Closed-walk bounds for the Kitaev model on a 1/3-depleted square lattice, K = (3, 1, 1)

Spins 1/2, with their three Pauli matrices Γ, sit on an infinite square lattice with 1/3 of its sites removed. Its 2D cell has four sites (A1, A2, B1, B2), and A2(−1,0) is A2 shifted by (−1,0) cells. Each cell's five bonds form three symmetry classes:
class 1, K₁ = 3: A1–A2, A1–A2(−1,0) (making chains)
class 2, K₂ = 1: A1–B1, A2–B2(0,−1) (making dimers)
class 3, K₃ = 1: B1–B2 (making dimers)
A site uses a different Γ for each of its bonds in H = Σ K ΓᵢΓⱼ. Bound the ground-state energy per site, e, without assuming a flux sector.

Bounds are rounded outwards (lower ones down, upper ones up). Gaps come from the printed bounds.

Kitaev's mapping turns H into free Majorana fermions with conserved bond signs uᵢⱼ = −uⱼᵢ = ±1. For the best signs, e = −⟨|ε|⟩/2, averaged over the eigenvalues ε of Mᵢⱼ = iKuᵢⱼ. Row sums show |ε| ≤ 7. The moments μₙ = ⟨εⁿ⟩ count closed walks, and odd loops cancel against their reverses. Let w₁, w₂ be the mean product of iu around these loops, from −1 (π flux) to 1:
w₁: A1–A2–A1(1,0)–B1(1,0)–B2(1,0)–A2(1,1)–A1(1,1)–A2(0,1)–B2–B1, one decagon a cell
w₂: A1–A2–A1(1,0)–A2(1,0)–A1(2,0)–B1(2,0)–B2(2,0)–A2(2,1)–A1(2,1)–A2(1,1)–A1(1,1)–A2(0,1)–B2–B1, one 14-site loop a cell
With ΣK² = 19 at A1 and 2 at B1,
  μ₂ = 21/2
  μ₄ = 565/2
  μ₆ = 8892
  μ₈ = 590573/2
  μ₁₀ = 20192811/2 + 405w₁
  μ₁₂ = 351751490 + 38880w₁
  μ₁₄ = 24833133969/2 + 2544696w₁ + 45927w₂

Cauchy–Schwarz gives e ≥ −√μ₂/2 ≥ −1.6202. An even polynomial that touches t = |ε| from above at 3/2 and 11/2 uses more:
  249381 + 140860t² − 4688t⁴ + 64t⁶ − 362208t = (2t − 3)²(2t − 11)²(229 + 56t + 4t²) ≥ 0.
Averaging gives 362208⟨|ε|⟩ ≤ 973139 for any flux. So e ≥ −973139/724416 > −1.3434.

For a trial sector, take u = 1 along each bond as listed. Then w₁ = 1 and w₂ = 1, and this sector has μ₄ = 565/2 and μ₆ = 8892. Hölder's inequality gives e ≤ −√(μ₂³/μ₄)/2 ≤ −1.0121, and polynomials under |ε| of degree 8, 12, 16, 20 and 60 give −1.1330, −1.1950, −1.2310, −1.2507 and −1.2761. An uncertified band sum is −1.2774.

Any even polynomial above |ε| on [0, 7] bounds e from below once every loop is given its worst flux. A linear program picks one of each degree, and Sturm's theorem checks it. The last two columns describe the uncertified optimum.
degree | loop types | e ≥ | relative gap to −1.2761 | touches at t | w₁, w₂
2 | 0 | −1.6202 | 27% | 3.2 | –
4 | 0 | −1.4640 | 15% | 2.5, 7.0 | –
6 | 0 | −1.3414 | 5.1% | 1.6, 5.7 | –
8 | 0 | −1.3230 | 3.7% | 1.4, 5.4, 7.0 | –
10 | 1 | −1.2989 | 1.8% | 1.2, 4.3, 5.9 | 1
12 | 1 | −1.2945 | 1.4% | 1.1, 4.0, 5.9, 7.0 | 1
14 | 2 | −1.2874 | 0.89% | 1.0, 3.3, 5.1, 6.0 | 1, 1
16 | 2 | −1.2859 | 0.77% | 1.0, 3.1, 4.9, 6.0, 7.0 | 1, 1
18 | 4 | −1.2831 | 0.55% | 1.0, 2.6, 4.3, 5.5, 6.1 | 1, 1
20 | 5 | −1.2825 | 0.50% | 0.9, 2.5, 4.1, 5.4, 6.1, 7.0 | 1, 1

The best lower bound is the table's entry for degree 20, from a separate polynomial that isn't printed. So −1.2825 ≤ e ≤ −1.2761. The 0.0064 between the bounds is too wide for this energy argument to fix the sign of w₁ or w₂.